First stop band of a dielectric stack of three layers

An infinite stack of period 1 has thicknesses d = 0.1, 0.5 and 0.4 and permittivities ε = 2.25, 4 and 16. Let ν be the period over the vacuum wavelength, and λ = (2πν)². At normal incidence −(p u′)′ = λ w u, with p = 1 and w = ε. Bound the edges ν₁ and ν₂ of the first gap.

Bounds are rounded outwards (lower ones down, upper ones up). Percentages come from the printed numbers, and those after “at least” are rounded down.

The edges are the two lowest antiperiodic eigenvalues λⱼ = 1/xⱼ, and by Hadamard's theorem the period's transfer matrix has (2 + tr T)/4 = Π(1 − λxⱼ). A layer with r = d/p, m = wd and φ² = λrm multiplies (u, pu′) by [[cos φ, r sin φ/φ], [−λm sin φ/φ, cos φ]]. The running product T is a power series with exact rational coefficients, shown here cut short and rounded:

through layer | r | m | T₁₁ | T₁₂ | T₂₁ | T₂₂
1 | 0.1 | 0.225 | 1 − 0.01125λ + 2.1094×10⁻⁵λ² | 0.1 − 0.000375λ | −0.225λ + 0.00084375λ² | 1 − 0.01125λ + 2.1094×10⁻⁵λ²
2 | 0.5 | 2 | 1 − 0.62375λ + 0.066485λ² | 0.6 − 0.13933λ | −2.225λ + 0.46918λ² | 1 − 0.71125λ + 0.081396λ²
3 | 0.4 | 6.4 | 1 − 2.7938λ + 1.7054λ² | 1 − 1.3625λ | −8.625λ + 10.040λ² | 1 − 5.8313λ + 3.7950λ²

The full, unrounded product has
(2 + tr T)/4 ≈ 1 − 2.15625 λ + 1.37509 λ² − 0.349636 λ³ + 0.0475426 λ⁴ − 0.00401669 λ⁵ + …

The xⱼ are the Green's operator's eigenvalues, all positive, and Newton's identities give its traces sₙ = Σ xⱼⁿ:
s₁ = Σr Σm/4 = 1×8.625/4 = 2.15625
s₂ ≈ 2.15625 s₁ − 1.37509 × 2 ≈ 1.89923
s₃ ≈ 2.15625 s₂ − 1.37509 s₁ + 0.349636 × 3 ≈ 2.17908
s₄ ≈ 2.15625 s₃ − 1.37509 s₂ + 0.349636 s₁ − 0.0475426 × 4 ≈ 2.65076
s₅ ≈ 2.15625 s₄ − 1.37509 s₃ + 0.349636 s₂ − 0.0475426 s₁ + 0.00401669 × 5 ≈ 3.30088

Since x₁ ≤ s₁, ν₁ ≥ 0.108 (Lyapunov, Krein). The ratio sₙ/sₙ₋₁ bounds x₁ from below, being a weighted mean of the xⱼ. Likewise the roots of (s₃ − xs₂)(s₅ − xs₄) = (s₄ − xs₃)² are Ritz values, and bound x₁ and x₂ from below. From these s₂ to s₅, x² − 1.7234x + 0.58163 ≈ 0, so x₁ ≥ 1.2628 and x₂ ≥ 0.460. Each leaves less of s₅ for the other: x₁⁵ + x₂⁵ ≤ s₅, with x₂ ≤ x₁, gives x₁ ≤ 1.2682 and x₂ ≤ 0.618. The exact traces confirm all four. Without rounding, in terms of ν = 1/(2π√x), and ending at other traces, against a true gap of about 0.07809 (uncertified, from the roots of 2 + tr T):

last trace | ν₁ | ν₂ | share of the gap proved
1 | ≥ 0.108 | ≥ 0.153 | none
2 | [0.135, 0.170] | ≥ 0.161 | none
3 | [0.1397, 0.1486] | ≥ 0.170 | 27.4%
4 | [0.1409, 0.1434] | [0.181, 0.346] | 48.1%
5 | [0.14132, 0.14163] | [0.202, 0.235] | 77.3%
6 | [0.141405, 0.141429] | [0.2152, 0.2219] | 94.5%
7 | [0.1414119, 0.1414137] | [0.2186, 0.2199] | 98.8%
8 | [0.1414124, 0.1414126] | [0.21936, 0.21958] | 99.8%
9 | [0.1414124, 0.1414125] | [0.219479, 0.219519] | 99.97%

Nine traces take 28 ms and forbid 0.1414125 < ν < 0.219479, a band 43% as wide as its central frequency. By their upper bounds, the two edges supply at least 58% and 24% of s₁, and 93% and 6.6% of s₃. The travel time is Σ√(rm) ≈ 0.150 + 1.00 + 1.60, so Bragg's condition gives ν ≈ 0.182, inside the gap.